How strongly can an electron–hole liquid bind?

Electrons of charge −1 and principal masses 1, 1 and 5 neutralize holes of charge 1 and principal masses 10, 10 and 100, in three dimensions, with Coulomb forces, in Hartree units. Both are fermions, whose numbers of flavours (spins and valleys, electrons first) are (2, 8), (4, 2), (4, 4), (8, 2) or (12, 4). We bound e, the least energy per hole over all numbers of particles.

The ratios of lower to upper bounds come from the printed numbers, and are rounded up.

Freeze one species, and let the other, with ν flavours and density ρ, move among them. By the Lieb–Thirring inequality its kinetic energy is at least K∫ρ^(5/3), with K = 0.3(6π²/(1.456ν))^(2/3)/m, where the geometric mean mass m is 1.71 for electrons and 21.55 for holes. Each step is rounded to the safe side.

Baxter's inequality bounds the whole Coulomb energy by −pΣ1/Dᵢ, Dᵢ being a moving particle's distance to the nearest frozen one, and p = 3. Add and subtract μ for each moving particle. Minimizing over ρ, the well (p/r − μ)₊ around each frozen particle costs at most w/√μ, with w = (π²/2)(0.6/K)^(3/2)p³. So e ≥ −μ − w/√μ.

Flavours | (2, 8) | (4, 2) | (4, 4) | (8, 2) | (12, 4)
electrons move: K | 1.307 | 0.8234 | 0.8234 | 0.5187 | 0.3958
w | 41.45 | 82.88 | 82.88 | 165.8 | 248.7
best μ | 7.55 | 12.0 | 12.0 | 19.0 | 24.9
e ≥ | −22.7 | −36.0 | −36.0 | −57.1 | −74.8
holes move: K | 0.04115 | 0.1037 | 0.06533 | 0.1037 | 0.06533
w | 7419 | 1855 | 3709 | 1855 | 3709
best μ | 240 | 95.1 | 151 | 95.1 | 151
e ≥ | −719 | −286 | −453 | −286 | −453

Thomas–Fermi theory keeps the screening. By Teller's theorem its molecules lie above their separate atoms. For an atom of charge z, any screened potential zχ(br)/r with χ(0) = 1 gives E ≥ −1.6π(0.6/K)^(3/2)z^(5/2)I/√b − z²bJ/2, with I = ∫χ^(5/2)dy/√y and J = ∫χ′²dy. The best b turns that into −cz^(7/3)/K.

χ(y) | I, a Beta function | J | c ≤
(1 − y)⁵, cut at 1 | B(1/2, 27/2) = 0.4869 | 25/9 | 2.298
(1 − y)⁷, cut at 1 | B(1/2, 37/2) = 0.4149 | 49/13 | 2.287
(1 + y)^(−5) | B(1/2, 12) = 0.5170 | 25/11 | 2.237
(1 + y)^(−6) | B(1/2, 29/2) = 0.4695 | 36/13 | 2.241

By the Lieb–Oxford inequality, exchange and correlation gain at most 1.64∫ρ^(4/3). A share x of the kinetic energy caps that at 1.64²/(4xK) for each moving particle. So e ≥ −a/(1 − x) − s/x, which at best is −(√a + √s)², with the atoms' a = 2.237/K and s = 0.6724/K. Finally, split H = (T₁ + θV) + (T₂ + (1 − θ)V) to use both kinetic energies. Bounds −A and −B go with the coupling's square, so e ≥ −θ²A − (1 − θ)²B, or −AB/(A + B) at best.

Flavours | (2, 8) | (4, 2) | (4, 4) | (8, 2) | (12, 4)
electrons move: a | 1.712 | 2.717 | 2.717 | 4.313 | 5.652
s | 0.5145 | 0.8167 | 0.8167 | 1.297 | 1.699
e ≥ | −4.11 | −6.52 | −6.52 | −10.4 | −13.6
holes move: a | 54.37 | 21.58 | 34.25 | 21.58 | 34.25
s | 16.35 | 6.485 | 10.30 | 6.485 | 10.30
e ≥ | −131 | −51.8 | −82.2 | −51.8 | −82.2
electrons' θ, by Teller | 0.97 | 0.89 | 0.93 | 0.83 | 0.86
e ≥, both, by Baxter | −22.1 | −32.0 | −33.4 | −47.6 | −64.2
e ≥, both, by Teller | −3.99 | −5.80 | −6.05 | −8.67 | −11.7

From above, distant excitons with a spherical 1s orbital and the direction-averaged reduced mass 300/241 give e ≤ −0.6224. Fermi seas at hole density n give tn^(2/3) − un^(1/3), or −u²/(4t) at best.

Flavours | (2, 8) | (4, 2) | (4, 4) | (8, 2) | (12, 4)
t, kinetic | 1.732 | 1.192 | 1.142 | 0.7997 | 0.5925
u, exchange | 1.116 | 1.217 | 1.080 | 1.102 | 0.9105
e ≤, seas | −0.179 | −0.310 | −0.255 | −0.379 | −0.349
best lower/best upper | 6.42 | 9.32 | 9.73 | 14.0 | 18.8

So the matter is stable, and its binding is known to within a factor that runs from 6.42 to 18.8.